Two electrons in a hard sphere of radius 2

In atomic units two electrons have H = −½∇₁² − ½∇₂² + 1/r₁₂, in the continuum ball r < 2, with ψ = 0 at its wall. Enclose E, the lowest ¹S level.

Bounds are rounded outwards (lower ones, floors and orbital energies down, and upper ones and Ritz values up). Gaps and differences come from the printed numbers.

Inside the ball 1/r₁₂ ≥ 0.25, which leaves independent electrons. Their orbitals, bounded by local energies and named as in hydrogen, put floors under the first levels. The last column is an estimate from above, from the largest basis below.
level | orbitals | their energies | floor | Ritz value
1 | 1s 1s | 1.233, 1.233 | 2.716 | 3.300
2 | 2p 2p | 2.523, 2.523 | 5.296 | 5.949
3 | 1s 2s | 1.233, 4.934 | 6.417 | 7.142
4 | 3d 3d | 4.152, 4.152 | 8.554 | 9.212
5 | 2s 2s | 4.934, 4.934 | 10.118 | 10.781
Given a floor ρ under level 2, Temple's inequality is E ≥ ⟨H⟩ − variance/(ρ − ⟨H⟩) for ⟨H⟩ < ρ. Lehmann's method optimizes it, and can use any later floor that exceeds the previous level's Ritz value, as at levels 2, 3, 4 and 5.

Let x₁, x₂ and x₁₂ be the distances in units of the radius. Trial functions are (1 − x₁)(1 − x₂) times a polynomial Q in them.
Q = 1 has, in the unit ball, ⟨−½∇₁²⟩ = 5 and ⟨1/x₁₂⟩ = 25/14. In H these count 0.5 and 0.5 times, for both electrons. So ⟨H⟩ ≈ 2.5000 + 0.8929, and E ≤ 3.393. With variance 1.0617, Temple subtracts 1.0617/1.9031: E ≥ 2.835.
Q = 1 + x₁₂ has ⟨−½∇₁²⟩ = 42999/8248 and ⟨1/x₁₂⟩ = 1555/1031. So ⟨H⟩ ≈ 2.6066 + 0.7541, and E ≤ 3.361. With variance 1.129, Temple subtracts 1.129/1.935: E ≥ 2.777.
Q = −3 − 9(x₁ + x₂) − 8x₁₂ + 11(x₁² + x₂²) − 3x₁x₂ + (x₁x₁₂ + x₂x₁₂) + x₁₂² has ⟨−½∇₁²⟩ ≈ 5.03563 and ⟨1/x₁₂⟩ ≈ 1.56595. So ⟨H⟩ ≈ 2.5178 + 0.7830, and E ≤ 3.301. With variance 0.02465, Temple subtracts 0.02465/1.995: E ≥ 3.288.

All Q up to a given degree, with gaps relative to ⟨1/r₁₂⟩ ≈ 0.780:
degree | functions | level whose floor is used | Lehmann lower | Ritz upper | relative gap | seconds, given the integrals
0 | 1 | 2 | 2.83 | 3.393 | 0.72 | 0.006
1 | 3 | 2 | 2.88 | 3.350 | 0.60 | 0.01
2 | 7 | 2 | 3.2937 | 3.30072 | 0.0090 | 0.02
3 | 13 | 4 | 3.29911 | 3.30004 | 0.0012 | 0.02
4 | 22 | 5 | 3.299845 | 3.2998626 | 2.3e-5 | 0.02
5 | 34 | 5 | 3.2998567 | 3.29986008 | 4.3e-6 | 0.02
7 | 70 | 5 | 3.29985956 | 3.299859704 | 1.8e-7 | 0.03
9 | 125 | 5 | 3.299859673 | 3.2998596965 | 3.0e-8 | 0.04
11 | 203 | 5 | 3.2998596906 | 3.2998596960 | 6.9e-9 | 0.09

At degree 5, keeping only some powers of x₁₂, with the best Ritz value standing for E:
powers | functions | Lehmann | Ritz | E − Lehmann | Ritz − E
0 only | 12 | 3.17 | 3.345 | 0.13 | 0.045
0, 2, 4 | 20 | 3.286 | 3.3023 | 0.014 | 0.0024
0, 1 | 21 | 3.29970 | 3.299925 | 1.6e-4 | 6.5e-5

The best function's kinetic energy is 2.520 (uncertified). As the radius varies:
radius | lower | upper
1.2 | 8.27833 | 8.27834
1.6 | 4.90938 | 4.90939
2 | 3.29985 | 3.29986
2.4 | 2.39866 | 2.39867